Two-electron density-matrix bounds for pyridazine (C₄H₄N₂), (10e, 10o)

The model geometry is planar C2v, with these bond lengths in Å: C1–C2 1.38; C1–C4, C2–C3 1.39; C3–N1, C4–N2 1.32; N1–N2 1.30; C1–H1, C2–H2 1.08; C3–H3, C4–H4 1.08. Angles: C4–C1–C2 117°, H1–C1–C2 122°, H4–C4–C1 122°. H is the Coulomb Hamiltonian of 10 electrons in the 10 natural orbitals of a ¹A₁ CASSCF/cc-pVDZ solution, with 16 inner orbitals (9 a₁, 7 b₂) kept full. This finite model is defined by its integrals in double precision, and its lower bounds say nothing about the continuum.

Orbitals (C2v labels; main atomic weights):
1 (b₂): σ(C3–H3, C4–H4); H3/H4 1s 42%, C3/C4 2p 41%
2 (a₁): σ(C3–H3, C4–H4); H3/H4 1s 45%, C3/C4 2p 38%
3 (b₁): π(C–C, C–N, N–N); C1/C2 2p 40%, C3/C4 2p 32%
4 (a₂): π(C–C, C–N); C3/C4 2p 64%, N 2p 22%
5 (b₁): π(C1–C2, N1–N2); N 2p 55%, C1/C2 2p 44%
6 (a₂): π*(C1–C2, N1–N2); N 2p 55%, C1/C2 2p 41%
7 (b₁): π*(C–C, C–N); C3/C4 2p 67%, C1/C2 2p 16%
8 (a₂): π*(C–C, C–N, N–N); C1/C2 2p 45%, C3/C4 2p 34%
9 (b₂): σ*(C3–H3, C4–H4); H3/H4 1s 55%, C3/C4 2p 25%
10 (a₁): σ*(C3–H3, C4–H4); H3/H4 1s 53%, C3/C4 2p 23%

The determinant Φ with occupations |2222200000⟩ lies at −262.6693 hartree. E is H's lowest singlet eigenvalue, in millihartree (mEh) from there, and −E will be called the correlation energy. How closely does each positivity condition bound E, and what does it forbid?

Energy bounds are rounded outwards (lower ones down, upper ones up). The gaps and percentages that follow come from the printed numbers, and are rounded down where marked ≥.

⟨H⟩ is linear in the one- and two-electron density matrices (the moments), so its minimum under conditions that every state obeys is a lower bound, here certified in interval arithmetic. The minimizing moments are called the optimum. With annihilators a, occupations n = a†a and their total N, ⟨B†B⟩ ≥ 0 for any linear combination B of monomials aa (D), a†a† (Q) or a†a (G). For aaa (T1) or a†aa (T2), the three-electron terms cancel in ⟨B†B + BB†⟩ ≥ 0. The moments are spin-invariant, and obey the sum rules ⟨X(N − 10)⟩ = ⟨XS_z⟩ = 0 for X = 1 or a†a. So the 10 electrons form 15 singlet and 30 triplet pairs, as do the 10 holes. The 719 distinct moments fill blocks of these sizes.
operators | A₁ | A₂ | B₁ | B₂
D, Q, spin 0 | 18 | 12 | 12 | 13
D, Q, spin 1 | 8 | 12 | 12 | 13
G, spin 0 | 26 | 24 | 24 | 26
G, spin 1 | 26 | 24 | 24 | 26
T1, spin 1/2 | 82 | 83 | 83 | 82
T1, spin 3/2 | 32 | 28 | 28 | 32
T2, spin 1/2 | 248 | 252 | 252 | 248
T2, spin 3/2 | 114 | 111 | 111 | 114

H couples Φ by V = 114 mEh to a function with occupations |2221111000⟩ that lies Δ = 733 above it, so those two alone reach about Δ/2 − √(V² + Δ²/4) = −17. Full CI (4,936 ¹A₁ functions) gives a state Ψ with the leading weights |2222200000⟩ 0.865, |2221111000⟩ 0.032, |2222020000⟩ 0.023, |2220202000⟩ 0.018, |2212110100⟩ 0.014, |2211201100⟩ 0.011 and occupations 1.981, 1.981, 1.958, 1.902, 1.895, 0.110, 0.096, 0.039, 0.018, 0.018. Ψ proves E ≤ −120.808 and is numerically exact, so a lower bound's gap to that is its own slack. Among cheaper upper bounds, CISD (98 functions) gives −109.7, CISDT (522 functions) gives −111.1 and CISDTQ (1,694 functions) gives −120.42.

In the ladder, Pauli caps each spin orbital at one electron. An eigenvalue is the least value of a condition's mean square over B with coefficients of norm 1, and the last column has those below −10⁻⁵ of the next two conditions, at each optimum.
conditions | E ≥ | gap | gap over −E | seconds | eigenvalues
D | −8370 | 8249.192 | 6828% | 0.4 | Q −4.0, G −20
D+Pauli | −5117 | 4996.192 | 4136% | 0.5 | Q −1.0, G −7.9
DQ | −2287 | 2166.192 | 1793% | 0.5 | G −4.0, T1 −0.50
DG | −147.8 | 26.992 | 22% | 0.8 | Q −0.050, T1 −0.054
DQG | −141.2 | 20.392 | 17% | 1.1 | T1 −0.016, T2 −0.025
DQG+T1 | −126.31 | 5.502 | 4.6% | 2.6 | T2 −0.0032
DQG+T2 | −121.633 | 0.825 | 0.68% | 14 | T1 −0.00004
DQG+T1+T2 | −121.630 | 0.822 | 0.68% | 21 | –

D alone lets orbital 1 [σ(C3–H3, C4–H4)] hold 4.84 electrons, and Pauli closes 39% of the D gap.

The D+Pauli optimum violates Q, for example on orbitals 1, 2 [σ(C3–H3, C4–H4)]. For B = a†₁↑a†₂↓, B†B = (1−n₁↑)(1−n₂↓) = 1 − n₁↑ − n₂↓ + n₁↑n₂↓ has the mean 0.004 in Ψ, but −0.907 in that optimum. In all, Q closes 57% of the D+Pauli gap. Imposing this inequality alone gives E ≥ −5079, or 1.3% of the gain from Q. All of Q on these 2 orbitals gives E ≥ −4095, or 36% of that gain.

The DQ optimum violates G, for example on orbitals 5 [π(C1–C2, N1–N2)] and 6 [π*(C1–C2, N1–N2)]. For B = a†₅↑a₆↑, B†B = (1−n₅↑)n₆↑ = n₆↑ − n₅↑n₆↑ has the mean 0.035 in Ψ, but −1.428 in that optimum. In all, G closes 99.1% of the DQ gap. Imposing this inequality alone gives E ≥ −2284, or 0.1% of the gain from G. All of G on these 2 orbitals gives E ≥ −2284, or 0.1% of that gain.

The DG optimum violates Q, for example on orbitals 4 [π(C–C, C–N)], 5 [π(C1–C2, N1–N2)] and 6 [π*(C1–C2, N1–N2)]. Take B₁ = a†₆↑a†₆↓, B₂ = a†₅↑a†₅↓ and B₃ = a†₄↑a†₄↓.
rounded mean of | Ψ | DG
B₁†B₁ = (1−n₆↑)(1−n₆↓) = 1 − n₆↑ − n₆↓ + n₆↑n₆↓ | 0.921 | 0.930
B₂†B₂ = (1−n₅↑)(1−n₅↓) = 1 − n₅↑ − n₅↓ + n₅↑n₅↓ | 0.028 | 0.027
B₃†B₃ = (1−n₄↑)(1−n₄↓) = 1 − n₄↑ − n₄↓ + n₄↑n₄↓ | 0.025 | 0.018
B₁†B₂ = a₆↓a₆↑a†₅↑a†₅↓ = a†₅↑a†₅↓a₆↓a₆↑ | −0.153 | −0.155
B₁†B₃ = a₆↓a₆↑a†₄↑a†₄↓ = a†₄↑a†₄↓a₆↓a₆↑ | −0.047 | −0.100
B₂†B₃ = a₅↓a₅↑a†₄↑a†₄↓ = a†₄↑a†₄↓a₅↓a₅↑ | 0.012 | −0.006
For B = B₁ + 3B₂ + 3B₃, the last column gives ⟨B†B⟩ = 0.930 + 9×0.027 + 9×0.018 − 6×0.155 − 6×0.100 − 18×0.006 = −0.303, against 0.414 in Ψ. In all, Q closes 24% of the DG gap. Imposing this 3×3 block alone gains next to nothing. All of Q on these 3 orbitals gains next to nothing.

The DQG optimum violates T1, for example on orbitals 4 [π(C–C, C–N)], 5 [π(C1–C2, N1–N2)], 6 [π*(C1–C2, N1–N2)], 7 [π*(C–C, C–N)] and 8 [π*(C–C, C–N, N–N)]. Take B₁ = a₈↑a₇↑a₆↑ and B₂ = a₈↑a₅↑a₄↑ (braces are anticommutators).
rounded mean of | Ψ | DQG
{B₁†, B₁} = n₆↑n₇↑n₈↑ + (1−n₆↑)(1−n₇↑)(1−n₈↑) = 1 − n₆↑ − n₇↑ − n₈↑ + n₆↑n₇↑ + n₆↑n₈↑ + n₇↑n₈↑ | 0.888 | 0.901
{B₂†, B₂} = n₄↑n₅↑n₈↑ + (1−n₄↑)(1−n₅↑)(1−n₈↑) | 0.013 | 0.002
{B₁†, B₂} = [n₈↑ + (1−n₈↑)]a†₆↑a†₇↑a₅↑a₄↑ = a†₆↑a†₇↑a₅↑a₄↑ | 0.075 | 0.091
In the last column the cross term's size exceeds the Cauchy–Schwarz limit √(0.901×0.002) = 0.042. For B = B₁ − 7B₂, ⟨B†B + BB†⟩ = 0.901 + 49×0.002 − 14×0.091 = −0.275, against 0.475 in Ψ. In all, T1 closes 73% of the DQG gap. Imposing this 2×2 block alone gives E ≥ −140.9, or 2.0% of the gain from T1. All of T1 on these 5 orbitals gives E ≥ −139.20, or 13% of that gain.

The DQG optimum violates T2, for example on orbitals 5 [π(C1–C2, N1–N2)], 7 [π*(C–C, C–N)] and 8 [π*(C–C, C–N, N–N)]. For B = a†₇↓a₈↑a₅↑, {B†, B} = n₅↑(1−n₇↓)n₈↑ + (1−n₅↑)n₇↓(1−n₈↑) = n₇↓ − n₅↑n₇↓ + n₅↑n₈↑ − n₇↓n₈↑ has the mean 0.009 in Ψ, but −0.007 in that optimum. In all, T2 closes 96% of the DQG gap. Imposing this inequality alone gives E ≥ −141.0, or 1.0% of the gain from T2. All of T2 on these 3 orbitals gives E ≥ −140.73, or 2.4% of that gain.

The DQG+T1 optimum violates T2, for example on orbitals 5 [π(C1–C2, N1–N2)], 7 [π*(C–C, C–N)], 8 [π*(C–C, C–N, N–N)] and 9, 10 [σ*(C3–H3, C4–H4)]. Take B₁ = a†₅↓a₈↑a₅↑, B₂ = a†₇↓a₈↑a₇↑, B₃ = a†₉↓a₁₀↑a₇↑ and B₄ = a†₁₀↓a₉↑a₇↑, with {B₁†, B₃} = {B₁†, B₄} = 0.
rounded mean of | Ψ | DQG+T1
{B₁†, B₁} = n₅↑(1−n₅↓)n₈↑ + (1−n₅↑)n₅↓(1−n₈↑) = n₅↓ − n₅↑n₅↓ + n₅↑n₈↑ − n₅↓n₈↑ | 0.02130 | 0.02329
{B₂†, B₂} = n₇↑(1−n₇↓)n₈↑ + (1−n₇↑)n₇↓(1−n₈↑) | 0.01919 | 0.01982
{B₃†, B₃} = n₇↑(1−n₉↓)n₁₀↑ + (1−n₇↑)n₉↓(1−n₁₀↑) | 0.00454 | 0.00401
{B₄†, B₄} = n₇↑n₉↑(1−n₁₀↓) + (1−n₇↑)(1−n₉↑)n₁₀↓ | 0.00445 | 0.00382
{B₁†, B₂} = [n₈↑ + (1−n₈↑)]a†₅↑a†₇↓a₇↑a₅↓ = a†₅↑a†₇↓a₇↑a₅↓ | −0.01508 | −0.01685
{B₂†, B₃} = [n₇↑ + (1−n₇↑)]a†₈↑a†₉↓a₁₀↑a₇↓ = a†₈↑a†₉↓a₁₀↑a₇↓ | −0.00038 | −0.00084
{B₂†, B₄} = [n₇↑ + (1−n₇↑)]a†₈↑a†₁₀↓a₉↑a₇↓ = a†₈↑a†₁₀↓a₉↑a₇↓ | −0.00038 | −0.00078
{B₃†, B₄} = −[n₇↑ + (1−n₇↑)]a†₁₀↑a†₁₀↓a₉↓a₉↑ = −a†₁₀↑a†₁₀↓a₉↓a₉↑ | −0.00397 | −0.00383
For B = B₁ + B₂ + 6B₃ + 6B₄, the last column gives ⟨B†B + BB†⟩ = 0.02329 + 0.01982 + 36×0.00401 + 36×0.00382 − 2×0.01685 − 12×0.00084 − 12×0.00078 − 72×0.00383 = −0.00391, against 0.03901 in Ψ. In all, T2 closes 85% of the DQG+T1 gap. Imposing this 4×4 block alone gains next to nothing. All of T2 on these 5 orbitals gains next to nothing.

The optima's moments, here and above, are uncertified. In this selection, n with no arrow counts both spins, and S is an orbital's spin.
rounded mean of | Ψ | DQG+T1+T2 | DQG+T1 | DQG | DQ
n₁ | 1.981 | 1.981 | 1.979 | 1.979 | 1.000
n₂ | 1.981 | 1.981 | 1.978 | 1.979 | 1.000
n₃ | 1.958 | 1.957 | 1.957 | 1.948 | 1.000
n₄ | 1.902 | 1.900 | 1.894 | 1.889 | 1.000
n₅ | 1.895 | 1.893 | 1.888 | 1.884 | 1.000
n₆ | 0.110 | 0.112 | 0.121 | 0.119 | 1.000
n₇ | 0.096 | 0.098 | 0.105 | 0.109 | 1.000
n₈ | 0.039 | 0.040 | 0.039 | 0.052 | 1.000
n₉ | 0.018 | 0.019 | 0.019 | 0.021 | 1.000
n₁₀ | 0.018 | 0.018 | 0.019 | 0.021 | 1.000
a†₆↑a†₆↓a₅↓a₅↑ | −0.153 | −0.154 | −0.156 | −0.148 | −0.026
a†₇↑a†₇↓a₄↓a₄↑ | −0.137 | −0.137 | −0.137 | −0.127 | −0.008
a†₆↑a†₆↓a₄↓a₄↑ | −0.047 | −0.048 | −0.053 | −0.067 | −0.014
S₅·S₇ | −0.023 | −0.023 | −0.025 | −0.030 | 0.000
S₄·S₆ | −0.022 | −0.023 | −0.025 | −0.029 | 0.000

So −121.630 ≤ E ≤ −120.808. CISD provably holds at least 109.7/141.2 ≥ 77.6% of the correlation energy by DQG, and 109.7/121.630 ≥ 90.1% by DQG+T1+T2.